Nine particles with springs and a Gaussian core: the lowest level of each permutation symmetry

Nine particles of equal mass move in the three-dimensional continuum at zero total momentum, with H = Σpᵢ²/2m + Σv(rᵢⱼ) over 36 pairs and v(r) = r² + 2 exp(−(r/0.5)²). Units are ħ = m = 1. Functions of their positions are sorted by Young diagrams, from the symmetric [9] to the antisymmetric [1,1,1,1,1,1,1,1,1]. Bound the bottom E of the spectrum for each diagram with at most four rows. Which orderings follow?

Bounds and ranges are rounded outwards (lower ends down, upper ends up). Gaps come from the printed numbers.

Pairs. At zero total momentum H is the sum over pairs of ap² + v with a = 2/9 (Hall–Post), so an even pair is above that operator's lowest even level, and an odd pair above its lowest odd one. These are at least 1.750 and 2.481. On average, even pairs outnumber odd ones by the diagram's content, Σ(column − row).
Stars. H is also half the sum, over each choice of a central particle, of the others moving independently around it in ap² + v with a = 1/8 (Lévy-Leblond). They must fill its levels as if each column of the diagram were one kind of fermion. Let Fₙ be the sum of the lowest n states; labels such as 1p count the levels within a partial wave. A column of length n then contributes [(9 − n)Fₙ + nFₙ₋₁]/2. The lowest states are at or above 1.474 (1s) and 1.951 (1p ×3).
diagram | content | even, odd pairs | pairs: E ≥
[9] | 36 | 36, 0 | 63.00
[8,1] | 27 | 31.5, 4.5 | 66.28
[7,2] | 20 | 28, 8 | 68.84
[7,1,1] | 18 | 27, 9 | 69.57
[6,3] | 15 | 25.5, 10.5 | 70.67
[6,2,1] | 12 | 24, 12 | 71.77
[6,1,1,1] | 9 | 22.5, 13.5 | 72.86
[5,4] | 12 | 24, 12 | 71.77
[5,3,1] | 8 | 22, 14 | 73.23
[5,2,2] | 6 | 21, 15 | 73.96
[5,2,1,1] | 4 | 20, 16 | 74.69
[4,4,1] | 6 | 21, 15 | 73.96
[4,3,2] | 3 | 19.5, 16.5 | 75.06
[4,3,1,1] | 1 | 18.5, 17.5 | 75.79
[4,2,2,1] | −1 | 17.5, 18.5 | 76.52
[3,3,3] | 0 | 18, 18 | 76.15
[3,3,2,1] | −3 | 16.5, 19.5 | 77.25
[3,2,2,2] | −6 | 15, 21 | 78.35
Stars beat pairs for none of these; for [3,2,2,2] they give 5 F₄ + 4 F₃ + 4 F₁ ≥ 64.03.

Upper bounds come from one determinant for each column, a product that has exactly that symmetry because the columns fill nested sets of oscillator orbitals, the lowest being exp(−r²/2s), filled in the order x, y, z, xx, xy, xz, yy, …. With Q quanta, their internal kinetic energy is (Q + 12)/2s, and their potential energy is a sum of Talmi integrals Iₖ, the means of v in the densities r²ᵏ exp(−r²/2s). As v is convex in r², any tangent α + λr² lies below it, and that solvable problem bounds E from the same side (envelope theory). The gap to the best lower bound is relative to the trial state's kinetic energy.
diagram | Q | ⟨V⟩ | s | E ≤ | envelope: E ≥ | gap
[9] | 0 | 36I₀ | 0.299 | 63.89 | 54.16 | 4.4%
[8,1] | 1 | (63/2)I₀ + (9/2)I₁ | 0.291 | 67.21 | 57.81 | 4.2%
[7,2] | 2 | (111/4)I₀ + (15/2)I₁ + (3/4)I₂ | 0.284 | 70.61 | 61.56 | 7.2%
[7,1,1] | 2 | 27I₀ + 9I₁ | 0.284 | 70.49 | 61.56 | 3.7%
[6,3] | 3 | (99/4)I₀ + 9I₁ + (9/4)I₂ | 0.279 | 74.10 | 65.40 | 13%
[6,2,1] | 3 | (47/2)I₀ + (23/2)I₁ + I₂ | 0.278 | 73.90 | 65.40 | 7.9%
[6,1,1,1] | 3 | (45/2)I₀ + (27/2)I₁ | 0.278 | 73.73 | 65.40 | 3.2%
[5,4] | 4 | (45/2)I₀ + 9I₁ + (9/2)I₂ | 0.274 | 77.69 | 69.30 | 20%
[5,3,1] | 4 | (83/4)I₀ + (25/2)I₁ + (11/4)I₂ | 0.273 | 77.40 | 69.30 | 14%
[5,2,2] | 4 | 20I₀ + 14I₁ + 2I₂ | 0.273 | 77.28 | 69.30 | 11%
[5,2,1,1] | 4 | (77/4)I₀ + (31/2)I₁ + (5/4)I₂ | 0.273 | 77.15 | 69.30 | 8.4%
[4,4,1] | 5 | (75/4)I₀ + 12I₁ + (21/4)I₂ | 0.269 | 81.01 | 73.27 | 22%
[4,3,2] | 5 | (35/2)I₀ + (29/2)I₁ + 4I₂ | 0.269 | 80.80 | 73.27 | 18%
[4,3,1,1] | 5 | (67/4)I₀ + 16I₁ + (13/4)I₂ | 0.269 | 80.68 | 73.27 | 15%
[4,2,2,1] | 5 | 16I₀ + (35/2)I₁ + (5/2)I₂ | 0.269 | 80.55 | 73.27 | 13%
[3,3,3] | 6 | 15I₀ + 15I₁ + 6I₂ | 0.265 | 84.31 | 77.29 | 21%
[3,3,2,1] | 6 | (55/4)I₀ + (35/2)I₁ + (19/4)I₂ | 0.265 | 84.10 | 77.29 | 20%
[3,2,2,2] | 6 | (51/4)I₀ + (39/2)I₁ + (15/4)I₂ | 0.265 | 83.93 | 77.29 | 16%

What follows. The bounds order 94 of the 153 pairs of diagrams, through chains of these steps: [9] is below [8,1]; [8,1] is below [7,2] and [7,1,1]; [7,2] and [7,1,1] are below [6,3], [6,2,1], [6,1,1,1], [5,4] and [5,3,1]; [6,3] is below [5,2,1,1], [4,3,2], [4,3,1,1] and [4,2,2,1]; [6,2,1] and [6,1,1,1] are below [5,2,2], [5,2,1,1], [4,4,1], [4,3,2], [4,3,1,1] and [4,2,2,1]; [5,4] and [5,3,1] are below [3,2,2,2]; and more. Among them are [7,1,1] < [6,3], [7,1,1] < [5,4] and [6,1,1,1] < [5,2,2], where neither diagram comes from the other by moving boxes downwards. The step from [9] to [8,1] costs between 2.3 and 4.3.